Two-electron density-matrix bounds for formaldazine (H₂CNNCH₂), (10e, 9o)

The model geometry is C2, with these bond lengths in Å: C1–N1, C2–N2 1.26; N1–N2 1.27; C1–H1, C2–H3 1.09; C1–H2, C2–H4 1.08. Angles: N2–N1–C1 132°, H1–C1–N1 124°, H2–C1–N1 118°. Dihedrals: C2–N2–N1–C1 102°, N2–N1–C1–H1 −10°, H2–C1–N1–N2 169°. H is the Coulomb Hamiltonian of 10 electrons in the 9 natural orbitals of a ¹A CASSCF/cc-pVDZ solution, with 10 inner orbitals (6 a, 4 b) kept full. This finite model is defined by its integrals in double precision, and its lower bounds say nothing about the continuum.

Orbitals (C2 labels; main atomic weights):
1 (b): π(N1–N2); N 2p 71%, N 2s 26%
2 (b): σ(C1–H2, C2–H4); H2/H4 1s 43%, C 2p 39%
3 (a): σ(C1–H2, C2–H4); H2/H4 1s 44%, C 2p 39%
4 (a): π(C–N); C 2p 50%, N 2p 49%
5 (b): π(C–N); C 2p 50%, N 2p 48%
6 (a), 7 (b): π*(C–N, N–N); C 2p 50%, N 2p 49%
8 (b): σ*(C1–H2, C2–H4); H2/H4 1s 55%, C 2p 23%
9 (a): σ*(C1–H2, C2–H4); H2/H4 1s 53%, C 2p 24%

The determinant Φ with occupations |222220000⟩ lies at −186.8776 hartree. E is H's lowest singlet eigenvalue, in millihartree (mEh) from there, and −E will be called the correlation energy. How closely does each positivity condition bound E, and what does it forbid?

Energy bounds are rounded outwards (lower ones down, upper ones up). The gaps and percentages that follow come from the printed numbers, and are rounded down where marked ≥.

⟨H⟩ is linear in the one- and two-electron density matrices (the moments), so its minimum under conditions that every state obeys is a lower bound, here certified in interval arithmetic. The minimizing moments are called the optimum. With annihilators a, occupations n = a†a and their total N, ⟨B†B⟩ ≥ 0 for any linear combination B of monomials aa (D), a†a† (Q) or a†a (G). For aaa (T1) or a†aa (T2), the three-electron terms cancel in ⟨B†B + BB†⟩ ≥ 0. The moments are spin-invariant, and obey the sum rules ⟨X(N − 10)⟩ = ⟨XS_z⟩ = 0 for X = 1 or a†a. So the 10 electrons form 15 singlet and 30 triplet pairs, and the 8 holes 10 and 18. The 906 distinct moments fill blocks of these sizes.
operators | A | B
D, Q, spin 0 | 25 | 20
D, Q, spin 1 | 16 | 20
G, spin 0 | 41 | 40
G, spin 1 | 41 | 40
T1, spin 1/2 | 120 | 120
T1, spin 3/2 | 44 | 40
T2, spin 1/2 | 364 | 365
T2, spin 3/2 | 164 | 160

H couples Φ by V = 154 mEh to a function with occupations |222111100⟩ that lies Δ = 1023 above it, so those two alone reach about Δ/2 − √(V² + Δ²/4) = −23. Full CI (2,676 ¹A functions) gives a state Ψ with the leading weights |222220000⟩ 0.899, |222111100⟩ 0.037, |222200200⟩ 0.012, |222022000⟩ 0.011, |222202000⟩ 0.0075, |222020200⟩ 0.0075 and occupations 1.995, 1.981, 1.981, 1.917, 1.915, 0.087, 0.086, 0.018, 0.018. Ψ proves E ≤ −104.4345 and is numerically exact, so a lower bound's gap to that is its own slack. Among cheaper upper bounds, CISD (121 functions) gives −97.7, CISDT (541 functions) gives −97.9 and CISDTQ (1,395 functions) gives −104.289.

In the ladder, Pauli caps each spin orbital at one electron. An eigenvalue is the least value of a condition's mean square over B with coefficients of norm 1, and the last column has those below −10⁻⁵ of the next two conditions, at each optimum.
conditions | E ≥ | gap | gap over −E | seconds | eigenvalues
D | −7602 | 7497.5655 | 7179% | 1 | Q −4.0, G −20
D+Pauli | −5091 | 4986.5655 | 4775% | 0.9 | Q −1.0, G −7.1
DQ | −1412 | 1307.5655 | 1252% | 1.2 | G −3.0, T1 −0.50
DG | −119.93 | 15.4955 | 15% | 2.1 | Q −0.050, T1 −0.045
DQG | −111.51 | 7.0755 | 6.8% | 1.6 | T1 −0.0042, T2 −0.0072
DQG+T1 | −105.991 | 1.5565 | 1.5% | 4.0 | T2 −0.0023
DQG+T2 | −104.5745 | 0.1400 | 0.13% | 32 | –
DQG+T1+T2 | −104.5745 | 0.1400 | 0.13% | 35 | –

D alone lets orbital 3 [σ(C1–H2, C2–H4)] hold 4.79 electrons, and Pauli closes 33% of the D gap.

The D+Pauli optimum violates Q, for example on orbital 3 [σ(C1–H2, C2–H4)]. For B = a†₃↑a†₃↓, B†B = (1−n₃↑)(1−n₃↓) = 1 − n₃↑ − n₃↓ + n₃↑n₃↓ has the mean 0.004 in Ψ, but −0.928 in that optimum. In all, Q closes 74% of the D+Pauli gap. Imposing this inequality alone gives E ≥ −5076, or 0.4% of the gain from Q.

The DQ optimum violates G, for example on orbitals 2, 3 [σ(C1–H2, C2–H4)] and 4, 5 [π(C–N)]. Take B₁ = a†₄↑a₂↓ and B₂ = a†₅↑a₃↓.
rounded mean of | Ψ | DQ
B₁†B₁ = n₂↓(1−n₄↑) = n₂↓ − n₂↓n₄↑ | 0.040 | −0.149
B₂†B₂ = n₃↓(1−n₅↑) = n₃↓ − n₃↓n₅↑ | 0.042 | −0.160
B₁†B₂ = a†₂↓a₄↑a†₅↑a₃↓ = −a†₂↓a†₅↑a₄↑a₃↓ | 0.000 | 1.098
The last column's −0.160 for B₂ is already impossible, and the cross term makes it worse. For B = B₁ − B₂, ⟨B†B⟩ = −0.149 − 0.160 − 2×1.098 = −2.505, against 0.082 in Ψ. In all, G closes 99.5% of the DQ gap. Imposing this 2×2 block alone gains next to nothing. All of G on these 4 orbitals gains next to nothing.

The DG optimum violates Q, for example on orbitals 1 [π(N1–N2)] and 6 [π*(C–N, N–N)]. Take B₁ = a†₆↑a†₆↓ and B₂ = a†₁↑a†₁↓.
rounded mean of | Ψ | DG
B₁†B₁ = (1−n₆↑)(1−n₆↓) = 1 − n₆↑ − n₆↓ + n₆↑n₆↓ | 0.936 | 0.932
B₂†B₂ = (1−n₁↑)(1−n₁↓) = 1 − n₁↑ − n₁↓ + n₁↑n₁↓ | 0.002 | 0.003
B₁†B₂ = a₆↓a₆↑a†₁↑a†₁↓ = a†₁↑a†₁↓a₆↓a₆↑ | −0.037 | −0.102
In the last column the cross term's size exceeds the Cauchy–Schwarz limit √(0.932×0.003) = 0.053. For B = B₁ + 7B₂, ⟨B†B⟩ = 0.932 + 49×0.003 − 14×0.102 = −0.349, against 0.516 in Ψ. In all, Q closes 54% of the DG gap. Imposing this 2×2 block alone gives E ≥ −119.55, or 4.5% of the gain from Q. All of Q on these 2 orbitals gives E ≥ −119.28, or 7.7% of that gain.

The DQG optimum violates T1, for example on orbitals 2, 3 [σ(C1–H2, C2–H4)], 7 [π*(C–N, N–N)] and 8, 9 [σ*(C1–H2, C2–H4)]. Take B₁ = a₉↑a₇↑a₂↓ and B₂ = a₈↑a₇↑a₃↓ (braces are anticommutators).
rounded mean of | Ψ | DQG
{B₁†, B₁} = n₂↓n₇↑n₉↑ + (1−n₂↓)(1−n₇↑)(1−n₉↑) = 1 − n₂↓ − n₇↑ − n₉↑ + n₂↓n₇↑ + n₂↓n₉↑ + n₇↑n₉↑ | 0.0047 | 0.0062
{B₂†, B₂} = n₃↓n₇↑n₈↑ + (1−n₃↓)(1−n₇↑)(1−n₈↑) | 0.0046 | 0.0017
{B₁†, B₂} = [n₇↑ + (1−n₇↑)]a†₂↓a†₉↑a₈↑a₃↓ = a†₂↓a†₉↑a₈↑a₃↓ | 0.0042 | 0.0041
In the last column the cross term's size exceeds the Cauchy–Schwarz limit √(0.0062×0.0017) = 0.0032. For B = B₁ − 2B₂, ⟨B†B + BB†⟩ = 0.0062 + 4×0.0017 − 4×0.0041 = −0.0034, against 0.0063 in Ψ. In all, T1 closes 78% of the DQG gap. Imposing this 2×2 block alone gains next to nothing. All of T1 on these 5 orbitals gives E ≥ −111.48, or 0.5% of the gain from T1.

The DQG optimum violates T2, for example on orbitals 4, 5 [π(C–N)] and 6, 7 [π*(C–N, N–N)]. Take B₁ = a†₇↓a₇↑a₄↑ and B₂ = a†₆↓a₇↑a₅↑.
rounded mean of | Ψ | DQG
{B₁†, B₁} = n₄↑n₇↑(1−n₇↓) + (1−n₄↑)(1−n₇↑)n₇↓ = n₇↓ + n₄↑n₇↑ − n₄↑n₇↓ − n₇↑n₇↓ | 0.0223 | 0.0204
{B₂†, B₂} = n₅↑(1−n₆↓)n₇↑ + (1−n₅↑)n₆↓(1−n₇↑) | 0.0169 | 0.0115
{B₁†, B₂} = −[n₇↑ + (1−n₇↑)]a†₄↑a†₆↓a₇↓a₅↑ = −a†₄↑a†₆↓a₇↓a₅↑ | −0.0183 | −0.0162
In the last column the cross term's size exceeds the Cauchy–Schwarz limit √(0.0204×0.0115) = 0.0153. For B = 2B₁ + 3B₂, ⟨B†B + BB†⟩ = 4×0.0204 + 9×0.0115 − 12×0.0162 = −0.0093, against 0.0217 in Ψ. In all, T2 closes 98% of the DQG gap. Imposing this 2×2 block alone gains next to nothing. All of T2 on these 4 orbitals gives E ≥ −111.47, or 0.6% of the gain from T2.

The DQG+T1 optimum violates T2, for example on orbitals 1 [π(N1–N2)], 5 [π(C–N)] and 7 [π*(C–N, N–N)]. Take B₁ = a†₇↑a₅↑a₁↑ and B₂ = a†₁↓a₇↓a₁↑.
rounded mean of | Ψ | DQG+T1
{B₁†, B₁} = n₁↑n₅↑(1−n₇↑) + (1−n₁↑)(1−n₅↑)n₇↑ = n₇↑ + n₁↑n₅↑ − n₁↑n₇↑ − n₅↑n₇↑ | 0.93832 | 0.93923
{B₂†, B₂} = n₁↑(1−n₁↓)n₇↓ + (1−n₁↑)n₁↓(1−n₇↓) | 0.00074 | 0.00013
{B₁†, B₂} = −[n₁↑ + (1−n₁↑)]a†₁↓a†₅↑a₇↓a₇↑ = −a†₁↓a†₅↑a₇↓a₇↑ | −0.01327 | −0.01736
In the last column the cross term's size exceeds the Cauchy–Schwarz limit √(0.93923×0.00013) = 0.01105. For B = B₁ + 37B₂, ⟨B†B + BB†⟩ = 0.93923 + 1369×0.00013 − 74×0.01736 = −0.16744, against 0.96940 in Ψ. In all, T2 closes 91% of the DQG+T1 gap. Imposing this 2×2 block alone gives E ≥ −105.985, or 0.4% of the gain from T2. All of T2 on these 3 orbitals gives E ≥ −105.948, or 3.0% of that gain.

The optima's moments, here and above, are uncertified. In this selection, n with no arrow counts both spins, and S is an orbital's spin.
rounded mean of | Ψ | DQG+T1+T2 | DQG+T1 | DQG | DQ
n₁ | 1.995 | 1.995 | 1.994 | 1.991 | 1.973
n₂ | 1.981 | 1.981 | 1.981 | 1.979 | 1.001
n₃ | 1.981 | 1.981 | 1.981 | 1.979 | 1.000
n₄ | 1.917 | 1.917 | 1.917 | 1.914 | 1.000
n₅ | 1.915 | 1.915 | 1.914 | 1.911 | 1.008
n₆ | 0.087 | 0.087 | 0.087 | 0.090 | 1.000
n₇ | 0.086 | 0.086 | 0.089 | 0.095 | 1.018
n₈ | 0.018 | 0.019 | 0.019 | 0.020 | 1.000
n₉ | 0.018 | 0.018 | 0.019 | 0.020 | 1.000
a†₇↑a†₇↓a₅↓a₅↑ | −0.112 | −0.112 | −0.117 | −0.126 | 0.065
a†₆↑a†₆↓a₄↓a₄↑ | −0.108 | −0.108 | −0.111 | −0.117 | 0.073
a†₆↑a†₆↓a₅↓a₅↑ | −0.088 | −0.087 | −0.084 | −0.073 | −0.063
S₆·S₇ | −0.028 | −0.028 | −0.027 | −0.028 | 0.082
S₄·S₅ | −0.028 | −0.028 | −0.026 | −0.030 | 0.054

So −104.5745 ≤ E ≤ −104.4345. CISD provably holds at least 97.7/111.51 ≥ 87.6% of the correlation energy by DQG, and 97.7/104.5745 ≥ 93.4% by DQG+T1+T2.